Proving the ground-state spin of a seven-site cluster with 16 bonds as a site energy varies

The seven sites have one orbital each, and the 16 bonds are 1–2–…–7, 1–4, 1–6, 1–7, 2–4, 2–5, 2–6, 2–7, 3–6, 4–6 and 4–7. The Hamiltonian is H = −t Σ hᵢⱼ + U Σ nᵢ↑nᵢ↓, where hᵢⱼ = Σσ (c†ᵢσ cⱼσ + h.c.) hops along a bond. Here t = 1 and U = 6, so energies are in units of t.

Let H(λ) be this Hamiltonian with the energy of sites 2, 4 and 6 lowered by λ. E(S) is the finite model's lowest energy with four electrons and total spin S. Which spin is lowest at each point of 1.5 ≤ λ ≤ 4?

Lower bounds are rounded down, intervals where the spin is proved are rounded inwards, and those that contain a crossing outwards. Percentages come from the printed intervals.

Values on a grid prove nothing in between, but each E is a minimum of functions linear in λ, and so is concave. It therefore lies above the chord through any two lower bounds, between their points, and below the straight line ⟨H(λ)⟩ of any one trial state, whose slope is that state's occupation of the shifted sites, with a minus sign. The lower bounds below come from verified Cholesky factorizations (the numbers of multiplets are 196 for S = 0 and 210 for S = 1; 0.3 s in all), and the lines from the lowest state at each point, rounded upwards.

λ | E(0) ≥ | line above E(0) | E(1) ≥ | line above E(1) | other spins ≥
1.5 | −10.8476 | −8.7294 − 1.412λ | −10.8164 | −8.675 − 1.4275λ | −7.3496
1.6 | −10.9927 | −7.2503 − 2.3388λ | −10.9596 | −8.6587 − 1.438λ | −7.6213
2 | −11.9396 | −7.1469 − 2.3962λ | −11.8639 | −7.1092 − 2.3773λ | −8.7134
2.5 | −13.1574 | −6.9634 − 2.4775λ | −13.0669 | −6.9818 − 2.434λ | −10.0901
2.85 | −14.0364 | −6.7731 − 2.5484λ | −13.9971 | −4.982 − 3.1631λ | −11.0609
3 | −14.4214 | −6.6657 − 2.5851λ | −14.4726 | −4.9395 − 3.1776λ | −11.4787
4 | −17.1769 | −5.3693 − 2.9518λ | −17.6985 | −4.6037 − 3.2736λ | −14.2868

The lines above E(1) from λ = 3 and 4 meet at λ ≈ 3.49792, at a height of −16.0545. The nearest rival chord, under E(0), is at −15.7934 there and clears both ends too, so S = 1 on that whole interval. Between λ = 2.85 and 3, the chord under E(1) minus the line −6.7731 − 2.5484λ above E(0) goes from 0.03894 to −0.0543, which gives S = 0 from 2.85 up to 2.9126. Between λ = 3 and 2.85, the chord under E(0) minus the line −4.9395 − 3.1776λ above E(1) goes from 0.0509 to −0.04074, which gives S = 1 from 3 down to 2.917. The points were chosen one at a time, each near the middle of a long stretch that was still open. Using every interval's chords and the lines from its two ends, they decide this much:

point added | proved | share of the range left open
1.5 and 4 | S = 0 on (1.5, 1.52); S = 1 on (3.3, 4) | 71%
2 | S = 0 on (1.5, 1.54) and (1.75, 2.14); S = 1 on (3.21, 4) | 51%
2.5 | S = 0 on (1.5, 1.54) and (1.75, 2.64); S = 1 on (3.13, 4) | 28%
3 | S = 0 on (1.5, 1.54) and (1.75, 2.77); S = 1 on (2.93, 4) | 15%
1.6 | S = 0 on (1.5, 2.77); S = 1 on (2.93, 4) | 6.4%
2.85 | S = 0 on (1.5, 2.9126); S = 1 on (2.9164, 4) | 0.15%

The singlet and the triplet cross somewhere in 2.9126 ≤ λ ≤ 2.9164. At λ = 2.85 their lines' slopes are −2.5484 and −3.1631, so raising λ favours the triplet.